12 repelling beads joined by 12 springs

Classical beads a to l move in three dimensions. Each of the springs ab, bc, cd, ch, ck, de, ef, eh, ei, fg, ij, kl has the energy r²/2, and each of the 66 pairs of beads adds 1/r, r being their distance. Springs can cross. Enclose the lowest energy E₀.

Bounds are rounded outwards (lower ones down, upper ones up), the best c down, and energies in other dimensions up. Unless stated otherwise, gaps come from the printed bounds.

For any w > 0, 1/r ≥ m(w) − wr²/2 with m = (3/2)w^(1/3), and equality at w = 1/r³. Giving each pair a weight w leaves Σ m(w) plus a quadratic form in the positions, with the matrix Ω = L − L(w), where L is the springs' graph Laplacian and L(w) that of the weights. So Ω ⪰ 0 proves E₀ ≥ Σ m(w).

Equal weights. The degrees are 1, 2, 4, 2, 4, 2, 1, 2, 2, 1, 2, 1, and det(λ − L) = λ(λ − 2)²(λ² − 5λ + 1)(λ² − 3λ + 1)²(λ³ − 9λ² + 21λ − 12). Its lowest nonzero root, 0.2087, must cover the eigenvalue 12w of L(w), so w = 0.01739 (rounded down) and E₀ ≥ 25.64.

Paths. There are 12, 16, 16, 10, 8, 4 pairs at graph distances D = 1, 2, 3, 4, 5, 6. Try w = c/D³. By Cauchy–Schwarz a pair's r² is at most D times the sum of r² along a shortest path, so it loads each spring there by c/D², shared equally among such paths. The loads, divided by c, are
bc ck ef ei: 1 + 4/4 + 5/9 + 4/16 + 4/25 + 2/36 = 3.0211
cd ch de eh: 1 + 3/4 + 4/9 + 4/16 + 4/25 + 2/36 = 2.66
ab fg ij kl: 1 + 1/4 + 3/9 + 2/16 + 2/25 + 2/36 = 1.8439
Loads up to 1 keep Ω ⪰ 0, so c ≈ 0.3310. The unrounded c gives m ≈ 1.0376, 0.5188, 0.3459, 0.2594, 0.2075, 0.1729 and E₀ ≥ 31.23. Testing Ω directly allows c = 0.4195, for 33.79.

Free weights. E is convex in the Gram matrix of the beads, so its minimum in 11 dimensions is easy to find, and its unrounded distances give the best w, here rounded down.
pairs | D | r | w | m | r in 3D
ab fg ij kl | 1 | 1.204 | 0.572 | 1.24515 | 1.20
bc ck ef ei | 1 | 1.547 | 0.27 | 0.96950 | 1.55
cd ch de eh | 1 | 1.436 | 0.337 | 1.04384 | 1.44
ac cl eg ej | 2 | 2.751 | 0.048 | 0.54514 | 2.75
bd bh df di dk fh hi hk | 2 | 2.681 | 0.0518 | 0.55916 | 2.65–2.72
bk fi | 2 | 2.260 | 0.0866 | 0.66364 | 2.24
ce | 2 | 2.590 | 0.0575 | 0.57896 | 2.60
dh | 2 | 1.242 | 0.522 | 1.20776 | 1.24
ad ah dg dj dl gh hj hl | 3 | 3.812 | 0.018 | 0.39311 | 3.78–3.86
ak bl fj gi | 3 | 3.236 | 0.0295 | 0.46348 | 3.21
be cf ci ek | 3 | 3.817 | 0.0179 | 0.39238 | 3.83
ae cg cj el | 4 | 4.907 | 0.00846 | 0.30564 | 4.92
al gj | 4 | 3.992 | 0.0157 | 0.37560 | 3.95
bf bi fk ik | 4 | 4.966 | 0.00816 | 0.30199 | 4.73–5.22
af ai bg bj fl gk il jk | 5 | 5.995 | 0.00464 | 0.25019 | 5.65–6.36
ag aj gl jl | 6 | 6.973 | 0.00294 | 0.21489 | 6.44–7.52
Ω has the diagonal 0.275, 0.895, 2.58, 0.525, 2.58, 0.895, 0.275, 0.525, 0.895, 0.275, 0.895, 0.275, and exact elimination finds only the positive pivots 0.275, 0.229, 0.697, 0.221, 1.00, 0.585, 0.008, 0.005, 0.03, 0.0006, 0.005. So E₀ ≥ 35.412. Weights of 14 digits (0.01 s) give 35.429, and with the best of 150 descents in 3D,
35.429 ≤ E₀ ≤ 35.446.

Relative to the upper bound, the gap is 28% with equal weights, 12% with paths, 4.7% with the best c and 0.048% with free weights. The relaxed optimum spans 4 dimensions (numerically), with Σx² = 66.1, 10.5, 10.5, 0.771 along its principal axes. The trial has Σx² = 66.9, 20.3, 1.12. Of the gap, from unrounded values, 0.3% is the quadratic form Ω, and the tangents lose 99.7%, led by the rows of af (42.5%), ag (31.2%) and bf (17.5%). The best energies found in 1D (47.905) and in 2D (35.506) obey the same bound.